Ground state of 5 particles with the inverse-cube repulsion 1/r³ on an open cylinder

5 identical classical particles lie on the cylinder ρ = 1, 0 ≤ z ≤ 1 (ρ is the distance from the z axis). Each of the 10 pairs adds v = 1/r³, with r the straight-line distance. Enclose the lowest energy E₀ over all configurations.

Bounds are rounded outwards (lower ones down, upper ones up). Gaps come from the printed bounds, and shares of the gap are rounded so that they add up.

The tangent in r² at r = 1.77 gives v ≥ 0.45083 − 0.086343r² (rounded outwards). All points lie in a ball of squared radius 1.25, so Σ_pairs r² ≤ 31.25, and E₀ ≥ 1.810. A regular 5-gon at ρ = 1 has the distances 1.176, 1.902. Unrounded, they give v = 0.616, 0.145, so E₀ ≤ 3.81.

The best of 600 numerical descents (point group Cs), with its particles grouped by place on the meridian, and with distances and energies from the unrounded positions:
particles | ρ | z | azimuths φ (°) | nearest r | Σv within
2 | 1 | 0 | 156 296 | 1.46 | 0.1513
3 | 1 | 1 | 0 92 226 | 1.44 to 1.52 | 0.6563
Pairs between rows add 1.4018. The total, verified and rounded up, gives E₀ ≤ 2.210.

Let K(x, x′) = Σ_m K_m(s, s′) cos m(φ − φ′), s being the place on the meridian. If each K_m is a positive semidefinite form in a few functions of s, then Σ_ij K, with i = j included, is a sum of squares. Subtracting it and sharing the one-body terms among the pairs gives E₀ ≥ 10 min [v − 2K(x, x′) + W(x) + W(x′)] with W = −K(x, x)/4. With functions adapted to the trial configuration above, a semidefinite program picks K at sampled positions, and the minimum is then bounded rigorously on small cells that cover all positions. Its dual, the relaxed optimum, is a pair distribution that no configuration need have. The table gives its (uncertified) particle count and mean z in zones cut midway between the rows above. Gaps are relative to 5a|v′(a)| = 4.82, with a = 1.46 the median nearest distance.
functions for m = 0, 1, … | relaxed optimum | lower bound | gap | seconds
2 1 | 2.5 at ≈0, 2.5 at 1 | 1.530 | 14% | 4.0
3 2 1 | 2.52 at ≈0, 2.48 at 1 | 2.055 | 3.2% | 4.2
4 2 2 2 1 | 2.5 at ≈0, 2.5 at 1 | 2.070 | 2.9% | 4.3
5 3 3 3 2 2 1 | 2.5 at ≈0, 2.5 at 1 | 2.087 | 2.6% | 4.3
6 5 5 4 4 4 3 2 2 1 | 2.5 at ≈0, 2.5 at 1 | 2.093 | 2.4% | 4.4

Of the best kernel's gap of 0.117 (with shares from unrounded values), 88% is the trial's Σ_ij K, led by m = 1 (38%), m = 0 (28%), m = 2 (12%) and m = 4 (6%). Passing from sampled positions to whole cells loses under 1%, and the rest is pairs above the minimum.

The number n of particles with z < 0.5 is 2 in the trial and 2.5 in the best kernel's relaxed optimum. Once n is fixed, pairs with two, one or no particles there can have separate minima. For n = 2 a new kernel gives 1 × 0.013838 + 6 × 0.241591 + 3 × 0.242121 ≥ 2.189. One more kernel is made for n = 0 to 1 together and one for n = 3 to 5 together (15 s in all), and each n takes the best bound from any kernel, the earlier ones included:
n | E, at least
0 | 3.078
1 | 2.568
2 | 2.189
3 | 2.187
4 | 2.417
5 | 2.421
Bounds above 2.210 rule out all but n = 2 and 3 for a ground state. In all, 2.187 ≤ E₀ ≤ 2.210, a gap of 0.48% against the tangent's 8.3%.